The vorticity at which a superconducting disc nucleates in a uniform field

The linearized Ginzburg–Landau operator H = (−i∇ − A)² − 16r² acts on the continuum disc r < 1, with ∂ψ/∂r = 0 at r = 1. The field is B = 8, plus a line of 2/3 flux quanta at the centre, where ψ vanishes, so A_φ = (2/3)/r + 4r. Which angular factor e^(imφ) has the lowest level E, and what is E?

Bounds, including those on the potential, are rounded outwards (lower ones down, upper ones up). Gaps come from the printed numbers.

The enclosed flux is Φ = 2/3 + 4r² quanta, and sector m has the potential (m − Φ)²/r² − 16r². Since 2/3 ≤ Φ ≤ 14/3, any m < 0 or m > 5 has a higher potential everywhere than the nearer of those two, and can't be lowest. Put x = r² and write the radial function as r^|m − 2/3| f(x). For f > 0 obeying the boundary conditions, a sector's lowest level lies within the range of Hf/f (Barta). When its numerator and denominator are expanded in x^j(1 − x)^(n − j), with n the larger degree, Hf/f is a weighted mean of the ratios of their coefficients. Numerical solutions suggest separating the sectors at −6.2.

The potential alone exceeds 5.7 for m = 0 and −2.6 for m = 1.

m = 3: Hf = [−12x f″ − 40f′ − 56f]/3, with f′(1) = −(7/6)f(1).
  f = 32 − 27x + 8x² − x³, f′ = −27 + 16x − 3x²,
  Hf/f = (−712 + 680x − 256x² + 56x³)/(96 − 81x + 24x² − 3x³).
The ratios are −712/96 ≈ −7.42, −1456/207 ≈ −7.03, −1032/150 ≈ −6.88, −232/36 ≈ −6.44, all below −6.2.

m = 2: Hf = [−12x f″ − 28f′ − 32f]/3, with f′(1) = −(2/3)f(1).
  f = 16 − 8x + x², f′ = −8 + 2x,
  Hf/f = (−288 + 176x − 32x²)/(48 − 24x + 3x²).
The ratios are −288/48 ≈ −6.00, −400/72 ≈ −5.56, −144/27 ≈ −5.33, all above −6.2.

m = 4: Hf = [−12x f″ − 52f′ − 80f]/3, with f′(1) = −(5/3)f(1).
  f = 48 − 58x + 29x² − 8x³ + x⁴, f′ = −58 + 58x − 24x² + 4x³,
  Hf/f = (−824 + 928x − 496x² + 288x³ − 80x⁴)/(144 − 174x + 87x² − 24x³ + 3x⁴).
The ratios are −824/144 ≈ −5.722, −2368/402 ≈ −5.891, −2656/429 ≈ −6.191, −1216/204 ≈ −5.961, −184/36 ≈ −5.111, all above −6.2.

m = 5: Hf = [−12x f″ − 64f′ − 104f]/3, with f′(1) = −(13/6)f(1).
  f = 33 − 45x + 22x² − 4x³, f′ = −45 + 44x − 12x²,
  Hf/f = (−552 + 1336x − 1232x² + 416x³)/(99 − 135x + 66x² − 12x³).
The ratios are −552/99 ≈ −5.58, −320/162 ≈ −1.98, −216/93 ≈ −2.32, −32/18 ≈ −1.78, all above −6.2.

So the ground state has m = 3. Polynomials fitted to flatten Hf/f about the numerical energies, checked exactly, for it and for m = 4, which lies about 1.10 higher:
degree | E ≥ | E ≤ | m = 4 level ≥ | ≤ | E's gap/splitting | seconds
3 | −6.852 | −6.796 | −5.88 | −5.58 | 0.051 | 0.01
4 | −6.8253 | −6.8236 | −5.735 | −5.721 | 0.0015 | 0.02
6 | −6.82441592 | −6.82441541 | −5.727880 | −5.727869 | 4.6e-7 | 0.02

The candidate sectors' lowest levels are about 7.297 (m = 0), −1.839 (m = 1), −5.569 (m = 2), −6.824 (m = 3), −5.728 (m = 4) and −2.345 (m = 5).

The lowest sector as B is scaled, with the flux line fixed:
factor | m | lower | upper
0.3 | 1 | −8.6374 | −8.6373
0.55 | 2 | −8.0698 | −8.0697
0.85 | 3 | −7.0976 | −7.0975
1 | 3 | −6.8245 | −6.8244
1.1 | 3 | −6.3920 | −6.3919